Saturation field of competing exchange on the pendant-spin martini lattice, J = (1, −1, 0.6, 0.5)

Spins 1/2 sit on the infinite martini lattice with one extra site hanging from every site. Its 2D cell has eight sites (A1 to A3, B, C1 to C3, D), and B(0,−1) is B shifted by (0,−1) cells. Each cell's ten bonds form four symmetry classes:
class 1, J₁ = 1: A1–A2, A1–A3, A2–A3 (making triangles)
class 2, J₂ = −1: A1–B(0,−1), A2–B(−1,0), A3–B (making three-arm stars)
class 3, J₃ = 0.6: A1–C1, A2–C2, A3–C3 (to the pendant sites, making dimers)
class 4, J₄ = 0.5: B–D (to the pendant sites, making dimers)
H = Σ J Sᵢ·Sⱼ − h Σ Sᶻᵢ counts each bond once, with ħ = 1. Bound h*, the least h at which the fully polarized state is a ground state.

Bounds are rounded outwards (lower ones down, upper ones up). Gaps come from the printed bounds.

Let p₁, p₂, p₃, p₄ average the singlet projector Π = 1/4 − S·S by class, and n average ν = 1/2 − Sᶻ. A cell's energy exceeds the polarized state's by −3p₁ + 3p₂ − 1.8 p₃ − 0.5 p₄ + 8hn. Since 0 ≤ Πᵢⱼ ≤ νᵢ + νⱼ, and the antiferromagnetic couplings sum to 2.6 at A1, 0.5 at B, 0.6 at C1 and 0.5 at D, h* ≤ 2.6.

Give a magnon, or one flipped spin, the amplitudes u = 11, −6, −6, −4, −3, 1, 1, 1 on A1, A2, A3, B, C1, C2, C3, D, changing sign with each step along the second axis. A bond's Π is then (Δu)²/2, and by class Σ(Δu)² is 2 × 17² = 578, 2 × 2² + 7² = 57, 2 × 7² + 14² = 294 and 25. So h* ≥ (578 − 57 + 0.6 × 294 + 0.5 × 25)/(2 × 221) = 7099/4420 > 1.606.

This optimized state lies below the polarized one for h under its entry, by interval arithmetic.
state | h* ≥
one magnon, with Bloch phases (120°, −120°) per cell | 1.631
A search for compact bound states of two, three or four magnons found none that beats one magnon.

Spread the coefficients of −3p₁ + 3p₂ − 1.8 p₃ − 0.5 p₄ + 8hn over a cluster to make an operator W, perhaps with added terms whose weights cancel over equivalent places. If W ≥ 0, then summing its symmetry copies shows that no state lies below the polarized one, so h* ≤ h. Here is one of 9 clusters tried with tuned weights, the best trade-off of bound and simplicity in its size range:
I, A1 with its four neighbours and one further site: A1, B(0,−1), C1, D(0,−1), A2, A3
The table has the best h at which a search by Newton's method certified each, to 0.001, with the number of free weights in brackets.
cluster | sites | equal weights | tuned weights | added pair terms | added three-site terms | gap relative to 1.631 | seconds
I | 6 | 1.749 | 1.633 (2) | 1.633 (4) | 1.633 (5) | 0.12% | 0.6

At h = 1.64, number the sites of I from 1 to 6 and share out these weights evenly:
Π, class 1, total −3: −2 over 1–5, 1–6; −1 over 5–6
Π, class 2, total 3: 3 over 1–2
Π, class 3, total −1.8: −1.8 over 1–3
Π, class 4, total −0.5: −0.5 over 2–4
ν, A sites, total 4.92: 1.9 over 1; 3.02 over 5, 6
ν, B sites, total 1.64: 1.64 over 2
ν, C sites, total 4.92: 4.92 over 3
ν, D sites, total 1.64: 1.64 over 4
With 1 to 6 flipped spins, W's lowest levels are 0.0069, 0.88, 2.1, 4.1, 7.1, 13. Interval Cholesky factorization proves W ≥ 0.0068 outside the polarized state, where it vanishes, so h* ≤ 1.64. The table's 1.633 comes from a separate certificate at that h, with the weights tuned to seven decimals.

The best upper bound is the table's entry for I with tuned weights, whose certificate isn't printed. So 1.631 ≤ h* ≤ 1.633. The two sides are only 0.002 apart.